Anticommuting sets for a cluster–Ising model on a strip of four triangles

Each site has a spin ½ with Pauli matrices X, Y, Z, and a string is a product of these. Enclose the lowest eigenvalue E₀ of
  (a) H = −2X₁Z₂Z₃ − 2Z₁X₂Z₃Z₄ − 2Z₁Z₂X₃Z₄Z₅ − 2Z₂Z₃X₄Z₅Z₆ − 2Z₃Z₄X₅Z₆ − 2Z₄Z₅X₆ − Z₁Z₂ − Z₁Z₃ − Z₂Z₃ − Z₂Z₄ − Z₃Z₄ − Z₃Z₅ − Z₄Z₅ − Z₄Z₆ − Z₅Z₆
  (b) H = −4X₁Z₂Z₃ − Z₁X₂Z₃Z₄ − 4Z₁Z₂X₃Z₄Z₅ − 4Z₂Z₃X₄Z₅Z₆ − Z₃Z₄X₅Z₆ − 4Z₄Z₅X₆ + Z₁Z₂ + Z₁Z₃ − 3Z₂Z₃ + Z₂Z₄ + Z₃Z₄ + Z₃Z₅ − 3Z₄Z₅ + Z₄Z₆ + Z₅Z₆

Bounds are rounded outwards (lower ones down, upper ones up). Percentages come from the rounded numbers as printed.

(a) Giving each term its own lowest eigenvalue, E₀ ≥ −21. These terms anticommute:
  X₁Z₂Z₃ with Z₁Z₂, Z₁Z₃
  Z₁X₂Z₃Z₄ with Z₁Z₂, Z₂Z₃, Z₂Z₄
  Z₁Z₂X₃Z₄Z₅ with Z₁Z₃, Z₂Z₃, Z₃Z₄, Z₃Z₅
  Z₂Z₃X₄Z₅Z₆ with Z₂Z₄, Z₃Z₄, Z₄Z₅, Z₄Z₆
  Z₃Z₄X₅Z₆ with Z₃Z₅, Z₄Z₅, Z₅Z₆
  Z₄Z₅X₆ with Z₄Z₆, Z₅Z₆
A sum Σ aP of mutually anticommuting strings squares to Σ a², so it is at least −√(Σ a²). Splitting the terms into such groups,
  −Z₁Z₃ − 2X₁Z₂Z₃ ≥ −√(1 + 4) = −√5
  −Z₂Z₃ − 2Z₁X₂Z₃Z₄ ≥ −√(1 + 4) = −√5
  −Z₃Z₄ − 2Z₁Z₂X₃Z₄Z₅ ≥ −√(1 + 4) = −√5
  −Z₃Z₅ − 2Z₃Z₄X₅Z₆ ≥ −√(1 + 4) = −√5
  −2Z₄Z₅X₆ − Z₅Z₆ ≥ −√(4 + 1) = −√5
  −Z₄Z₆ − 2Z₂Z₃X₄Z₅Z₆ ≥ −√(1 + 4) = −√5
  −Z₁Z₂ − Z₂Z₄ − Z₄Z₅ ≥ −3 (term by term)
and E₀ ≥ −3 − 6√5 ≥ −16.4165.

Putting a = ⟨P⟩ gives Σ⟨P⟩² ≤ 1 on any such set. These inequalities can be added with weights, even where the sets overlap. The weighted sets
  2 × {X₁Z₂Z₃, Z₁Z₂}
  1 × {X₁Z₂Z₃, Z₁Z₃}
  2 × {Z₁X₂Z₃Z₄, Z₂Z₃}
  1 × {Z₁X₂Z₃Z₄, Z₂Z₄}
  1 × {Z₁Z₂X₃Z₄Z₅, Z₁Z₃}
  2 × {Z₁Z₂X₃Z₄Z₅, Z₃Z₄}
  2 × {Z₄Z₅X₆, Z₄Z₆}
  2 × {Z₃Z₄X₅Z₆, Z₃Z₅}
  1 × {Z₄Z₅X₆, Z₅Z₆}
  1 × {Z₃Z₄X₅Z₆, Z₅Z₆}
  1 × {Z₂Z₃X₄Z₅Z₆, Z₂Z₄}
  2 × {Z₂Z₃X₄Z₅Z₆, Z₄Z₅}
add up to 3⟨X₁Z₂Z₃⟩² + 3⟨Z₁X₂Z₃Z₄⟩² + 3⟨Z₁Z₂X₃Z₄Z₅⟩² + 3⟨Z₂Z₃X₄Z₅Z₆⟩² + 3⟨Z₃Z₄X₅Z₆⟩² + 3⟨Z₄Z₅X₆⟩² + 2⟨Z₁Z₂⟩² + 2⟨Z₁Z₃⟩² + 2⟨Z₂Z₃⟩² + 2⟨Z₂Z₄⟩² + 2⟨Z₃Z₄⟩² + 2⟨Z₃Z₅⟩² + 2⟨Z₄Z₅⟩² + 2⟨Z₄Z₆⟩² + 2⟨Z₅Z₆⟩² ≤ 18. By Cauchy–Schwarz, with each squared coupling divided by its coefficient in that sum,
  ⟨H⟩² ≤ 18·(4/3 + 4/3 + 4/3 + 4/3 + 4/3 + 4/3 + 1/2 + 1/2 + 1/2 + 1/2 + 1/2 + 1/2 + 1/2 + 1/2 + 1/2) = 225,
so E₀ ≥ −15.

For an upper bound, start from the state with X₁Z₂Z₃ = Z₁X₂Z₃Z₄ = Z₁Z₂X₃Z₄Z₅ = Z₄Z₅X₆ = Z₃Z₄X₅Z₆ = Z₂Z₃X₄Z₅Z₆ = 1. With c = cos θ and s = sin θ, U = exp(iθG/2) has U†PU = cP + i·sPG if P anticommutes with G. Apply U in turn for
  G = Z₄Y₆, c₁ = 24/25, s₁ = 7/25
  G = Z₂Z₃Y₄Z₆, c₂ = 24/25, s₂ = 7/25
  G = Z₁Z₂Y₃Z₄, c₃ = 24/25, s₃ = 7/25
  G = Z₂Z₃Y₄Z₅, c₄ = 24/25, s₄ = 7/25
Only products of the fixed strings have nonzero means in the starting state, so ⟨X₁Z₂Z₃⟩ = ⟨Z₁X₂Z₃Z₄⟩ = 1, ⟨Z₁Z₂X₃Z₄Z₅⟩ = c₃ = 24/25, ⟨Z₂Z₃X₄Z₅Z₆⟩ = c₂c₄ − s₁s₂s₄ = 14057/15625, ⟨Z₃Z₄X₅Z₆⟩ = c₁c₂c₃ = 13824/15625, ⟨Z₄Z₅X₆⟩ = c₁c₄ = 576/625, ⟨Z₁Z₂⟩ = ⟨Z₁Z₃⟩ = ⟨Z₂Z₃⟩ = ⟨Z₂Z₄⟩ = 0, ⟨Z₃Z₄⟩ = s₂s₃c₄ + s₁c₂s₃s₄ = 37632/390625, ⟨Z₃Z₅⟩ = s₃ = 7/25, ⟨Z₄Z₅⟩ = s₂c₄ + s₁c₂s₄ = 5376/15625, ⟨Z₄Z₆⟩ = s₁s₂c₄ + c₂s₄ = 5376/15625, ⟨Z₅Z₆⟩ = s₁ = 7/25. This gives ⟨H⟩ = −2 − 2 − 2·(24/25) − 2·(14057/15625) − 2·(13824/15625) − 2·(576/625) − 37632/390625 − 7/25 − 5376/15625 − 5376/15625 − 7/25 ≤ −12.6764.

Hence −15 ≤ E₀ ≤ −12.6764, a gap of 18% of the trial energy's depth below the spectrum's mean (at 0). Numerically (uncertified) E₀ ≈ −13.7311, so the lower bound has 55% of the slack. In the numerical ground state the sets have Σ⟨P⟩² ≈ 0.92, 0.93, 0.88, 0.85, 0.72, 0.82, 0.93, 0.85, 0.92, 0.80, 0.76, 0.79. Equality in the bound would need, among other things, ⟨Z₁Z₂⟩ ≈ 0.60, ⟨Z₅Z₆⟩ ≈ 0.60 and ⟨Z₁Z₃⟩ ≈ 0.60, where that state has 0.42, 0.42 and 0.43.

(b) Term by term, E₀ ≥ −31. Grouping the terms,
  Z₁Z₃ − 4X₁Z₂Z₃ ≥ −√(1 + 16) = −√17
  −3Z₂Z₃ − 4Z₁Z₂X₃Z₄Z₅ ≥ −√(9 + 16) = −5
  Z₂Z₄ − Z₁X₂Z₃Z₄ ≥ −√(1 + 1) = −√2
  −3Z₄Z₅ − 4Z₂Z₃X₄Z₅Z₆ ≥ −√(9 + 16) = −5
  −4Z₄Z₅X₆ + Z₄Z₆ ≥ −√(16 + 1) = −√17
  −Z₃Z₄X₅Z₆ + Z₅Z₆ ≥ −√(1 + 1) = −√2
  Z₁Z₂ + Z₃Z₄ + Z₃Z₅ ≥ −3 (term by term)
and E₀ ≥ −13 − 2√2 − 2√17 ≥ −24.0747.

The weighted sets
  3 × {X₁Z₂Z₃, Z₁Z₂}
  3 × {X₁Z₂Z₃, Z₁Z₃}
  1 × {Z₁X₂Z₃Z₄, Z₂Z₃}
  1 × {Z₁X₂Z₃Z₄, Z₂Z₄}
  5 × {Z₁Z₂X₃Z₄Z₅, Z₂Z₃}
  2 × {Z₁Z₂X₃Z₄Z₅, Z₃Z₄}
  3 × {Z₄Z₅X₆, Z₄Z₆}
  2 × {Z₃Z₄X₅Z₆, Z₃Z₅}
  3 × {Z₄Z₅X₆, Z₅Z₆}
  1 × {Z₂Z₃X₄Z₅Z₆, Z₂Z₄}
  6 × {Z₂Z₃X₄Z₅Z₆, Z₄Z₅}
add up to 6⟨X₁Z₂Z₃⟩² + 2⟨Z₁X₂Z₃Z₄⟩² + 7⟨Z₁Z₂X₃Z₄Z₅⟩² + 7⟨Z₂Z₃X₄Z₅Z₆⟩² + 2⟨Z₃Z₄X₅Z₆⟩² + 6⟨Z₄Z₅X₆⟩² + 3⟨Z₁Z₂⟩² + 3⟨Z₁Z₃⟩² + 6⟨Z₂Z₃⟩² + 2⟨Z₂Z₄⟩² + 2⟨Z₃Z₄⟩² + 2⟨Z₃Z₅⟩² + 6⟨Z₄Z₅⟩² + 3⟨Z₄Z₆⟩² + 3⟨Z₅Z₆⟩² ≤ 30. By Cauchy–Schwarz,
  ⟨H⟩² ≤ 30·(16/6 + 1/2 + 16/7 + 16/7 + 1/2 + 16/6 + 1/3 + 1/3 + 9/6 + 1/2 + 1/2 + 1/2 + 9/6 + 1/3 + 1/3) = 3515/7,
so E₀ ≥ −22.4086.

For an upper bound, start from the uniform mixture with Z₂Z₃ = X₁Z₂Z₃ = Z₄Z₅ = Z₄Z₅X₆ = 1, Z₃Z₄ = −1. Apply U in turn for
  G = Z₁Z₂Y₃Z₅, c₁ = 4/5, s₁ = 3/5
  G = Z₂Z₃Y₄Z₆, c₂ = 4/5, s₂ = −3/5
  G = Z₄Y₆, c₃ = 12/13, s₃ = −5/13
  G = Y₁Z₃, c₄ = 12/13, s₄ = −5/13
Then ⟨X₁Z₂Z₃⟩ = c₄ = 12/13, ⟨Z₁X₂Z₃Z₄⟩ = ⟨Z₃Z₄X₅Z₆⟩ = 0, ⟨Z₁Z₂X₃Z₄Z₅⟩ = s₁ = 3/5, ⟨Z₂Z₃X₄Z₅Z₆⟩ = −s₂ = 3/5, ⟨Z₄Z₅X₆⟩ = c₃ = 12/13, ⟨Z₁Z₂⟩ = s₄ = −5/13, ⟨Z₁Z₃⟩ = c₁s₄ = −4/13, ⟨Z₂Z₃⟩ = c₁ = 4/5, ⟨Z₂Z₄⟩ = −c₂ = −4/5, ⟨Z₃Z₄⟩ = −c₁c₂ = −16/25, ⟨Z₃Z₅⟩ = −c₁ = −4/5, ⟨Z₄Z₅⟩ = c₂ = 4/5, ⟨Z₄Z₆⟩ = c₂s₃ = −4/13, ⟨Z₅Z₆⟩ = s₃ = −5/13. This gives ⟨H⟩ = −4·(12/13) − 4·(3/5) − 4·(3/5) − 4·(12/13) − 5/13 − 4/13 − 3·(4/5) − 4/5 − 16/25 − 4/5 − 3·(4/5) − 4/13 − 5/13 = −6698/325 ≤ −20.6092.

Hence −22.4086 ≤ E₀ ≤ −20.6092, a gap of 8.7% of the trial energy's depth below the spectrum's mean (at 0). Numerically E₀ ≈ −21.2649, so the lower bound has 64% of the slack. In the ground state the sets have Σ⟨P⟩² ≈ 0.99, 0.96, 0.77, 0.68, 0.95, 0.75, 0.96, 0.68, 0.99, 0.86, 0.95. Equality in the bound would need, among other things, ⟨Z₁Z₂X₃Z₄Z₅⟩ ≈ 0.77, ⟨Z₂Z₃X₄Z₅Z₆⟩ ≈ 0.77 and ⟨Z₃Z₄⟩ ≈ −0.67, where that state has 0.69, 0.69 and −0.53.